Bounds on the spin states of ions of spin 1 and 3/2 joined by a ligand at 150°

The cluster has seven orbitals and nine electrons, with model parameters in eV:
- ion A: orbitals d₁ and d₂ at ε = −6.4; U = 5, J = 0.8
- ligand L: orbitals x and y at ε = −6; U = 4, J = 1.2
- ion B: orbitals d₁, d₂ and d₃ at ε = −9.8; U = 5, J = 0.8
Each atom has Σ εᵢnᵢ + U Σ nᵢ↑nᵢ↓, plus Kanamori's (U − 5J/2)nᵢnⱼ − 2J Sᵢ·Sⱼ + J(c†ᵢ↑c†ᵢ↓cⱼ↓cⱼ↑ + h.c.) for each pair of its orbitals. The hopping −t Σσ (c†ᵢσ cⱼσ + h.c.) has t = 1.16 for A(d₁)–L(x); t = −1.16 for B(d₁)–L(x); t = 0.31 for A(d₁)–L(y) and B(d₁)–L(y).

E(S) is this finite model's lowest energy with total spin S, measured from −43.8 eV, the rounded minimum without hopping. Which spin is lowest, and how much of the Hilbert space does a proof need?

Bounds are rounded outwards (lower ones down, upper ones up, after a tiny safety margin that can shift even round values). Unless stated otherwise, differences and percentages come from the printed numbers.

Write n(s) for an atom with n electrons and spin s. The atomic multiplets used below are
- A: 1(1/2) at −6.4; 2(1) at −10.2; 2(0) at −8.6; 3(1/2) at −8.2
- L: 2(1) at −11.6; 2(0) at −9.2 and −6.8; 3(1/2) at −12; 4(0) at −12
- B: 2(1) at −17; 3(3/2) at −21.6; 3(1/2) at −19.2; 4(1) at −19.6; 4(0) at −18

Sort the states of spin S into classes by the multiplet on each atom. If a state's parts have lengths xₖ, then ⟨H⟩ ≥ Σ fₖxₖ² − 2Σ τₖₗxₖxₗ, where fₖ is class k's atomic energy and τₖₗ, for l < k, is the norm of the hopping between two classes. So this comparison matrix's lowest eigenvalue bounds E(S) from below. H also conserves the parity of the electron count in each of {A(d₁), L(x), L(y), B(d₁)}, A(d₂), B(d₂) and B(d₃), so each parity sector can have its own matrix, and E(S) is at least the least of their bounds. Numerically a lowest state lies in (even, odd, odd, odd) for S = 1/2, 3/2 and 5/2. There the matrix has 19 classes for S = 1/2, 14 classes for S = 3/2 and four classes for S = 5/2, of which the table lists the main ones.

class | A L B | f | τ to earlier rows, S = 1/2 | τ to earlier rows, S = 3/2 | τ to earlier rows, S = 5/2 | x² at the bound, S = 1/2 | true weight
1 | 2(1) 4(0) 3(3/2) | 0 | – | – | – | 0.458 | 0.659
2 | 2(0) 4(0) 3(3/2) | 1.6 | no such state | – | no such state | – | –
3 | 2(1) 3(1/2) 4(1) | 2 | 1.20 to 1 | 1.20 to 1 | 1.20 to 1 | 0.234 | 0.157
4 | 3(1/2) 3(1/2) 3(3/2) | 2 | 1.20 to 1 | 1.20 to 1, 1.20 to 2 | 1.20 to 1 | 0.132 | 0.152
5 | 2(1) 4(0) 3(1/2) | 2.4 | 1.20 to 3 | 1.20 to 3 | no such state | 0.048 | 0.0003
6 | 2(0) 3(1/2) 4(1) | 3.6 | – | 1.20 to 2 | no such state | 0.010 | 0.001
7 | 2(1) 3(1/2) 4(0) | 3.6 | 1.20 to 5 | 1.20 to 5 | no such state | 0.005 | <10⁻⁵
8 | 2(0) 4(0) 3(1/2) | 4 | 1.20 to 6 | no such state | no such state | 0.004 | 0.0002
9 | 3(1/2) 2(1) 4(1) | 4.4 | 1.20 to 3, 0.693 to 4, 1.04 to 6 | 1.20 to 3, 1.20 to 4, 1.04 to 6 | 1.20 to 3, 1.20 to 4 | 0.036 | 0.002
10 | 3(1/2) 3(1/2) 3(1/2) | 4.4 | 1.20 to 5, 1.20 to 8, 1.20 to 9 | 1.20 to 5, 0.980 to 9 | no such state | 0.026 | 0.001
11 | 1(1/2) 4(0) 4(1) | 5.8 | 1.47 to 3, 0.849 to 6 | 1.47 to 3, 0.849 to 6 | no such state | 0.012 | 0.006
12 | 3(1/2) 4(0) 2(1) | 6.6 | 1.39 to 4, 0.980 to 10 | 1.39 to 4, 0.980 to 10 | no such state | 0.007 | 0.005
13 | 3(1/2) 2(0) 4(1) | 6.8 | 1.04 to 3, 0.980 to 4, 0.600 to 6, 0.693 to 10 | 1.04 to 3, 0.980 to 4, 0.600 to 6, 0.693 to 10 | no such state | 0.015 | 0.011
14 | 3(1/2) 2(0) 4(1) | 9.2 | 1.04 to 3, 0.980 to 4, 0.600 to 6, 0.693 to 10 | 1.04 to 3, 0.980 to 4, 0.600 to 6, 0.693 to 10 | no such state | 0.009 | 0.005
the rest | … | … | … | … | … | 0.004 | <0.0001

With their entries unrounded, the whole matrices' lowest eigenvalues are at least −1.504, −1.664 and −1.114. Next, keep all states below a cut in f. Alone they give an upper bound. Keeping their coupling to the rest, whose own block is replaced by floors from its comparison matrix, gives a lower bound. For S = 1/2 the cuts keep 1, 22, 152 and 299 of 490 states. The last row is a verified diagonalization, and the others took 1.9 s in all.

method | E(1/2) | E(3/2) | E(5/2)
classes by charge alone | ≥ −2.234 | ≥ −2.231 | ≥ −1.167
classes by multiplet | ≥ −2.013 | ≥ −2.125 | ≥ −1.167
classes by multiplet and parity | ≥ −1.504 | ≥ −1.664 | ≥ −1.114
cut at 1 eV | [−1.504, 0.001] | [−1.664, 0.001] | [−1.114, 0.001]
cut at 3 eV | [−1.504, −0.970] | [−1.439, −0.970] | [−1.010, −0.970]
cut at 6 eV | [−1.160, −1.012] | [−1.112, −1.011] | [−1.010, −1.009]
cut at 10 eV | [−1.160, −1.159] | [−1.112, −1.111] | [−1.010, −1.009]
all states | [−1.1594, −1.1593] | [−1.1111, −1.1110] | [−1.0095, −1.0094]

For S = 1/2 the multiplet bound in the sector shown misses the last row's upper end by 0.3447 eV, or 30% of |E(1/2)|, which measures the gain from hopping. Making the true state's couplings between classes all negative accounts for <0.1% of the unrounded slack; that part is interference around loops of classes. The ground state is a doublet, and the quartet is 48.2 to 48.4 meV higher. Given its upper bound, the rows down to the cut at 6 eV already exclude the other spins shown. Comparing the bounds by multiplet and parity with each other would wrongly favour S = 3/2. Successive intervals from S = 1/2 are in the ratio 1 : 2.10, where a Heisenberg coupling gives 1 : 5/3 and pure double exchange gives equal ones.

With every hopping scaled, the bound by multiplet and parity and a numerical eigenvector give these brackets.

factor | E(1/2) | E(3/2) | E(5/2) | width/|E(1/2)|
0.25 | [−0.0905, −0.0882] | [−0.0924, −0.0876] | [−0.0881, −0.0867] | 2.6%
0.5 | [−0.367, −0.334] | [−0.393, −0.327] | [−0.331, −0.316] | 9.9%
1.5 | [−3.278, −2.269] | [−3.458, −2.167] | [−2.096, −1.843] | 44%
2 | [−5.547, −3.558] | [−5.436, −3.432] | [−3.167, −2.743] | 56%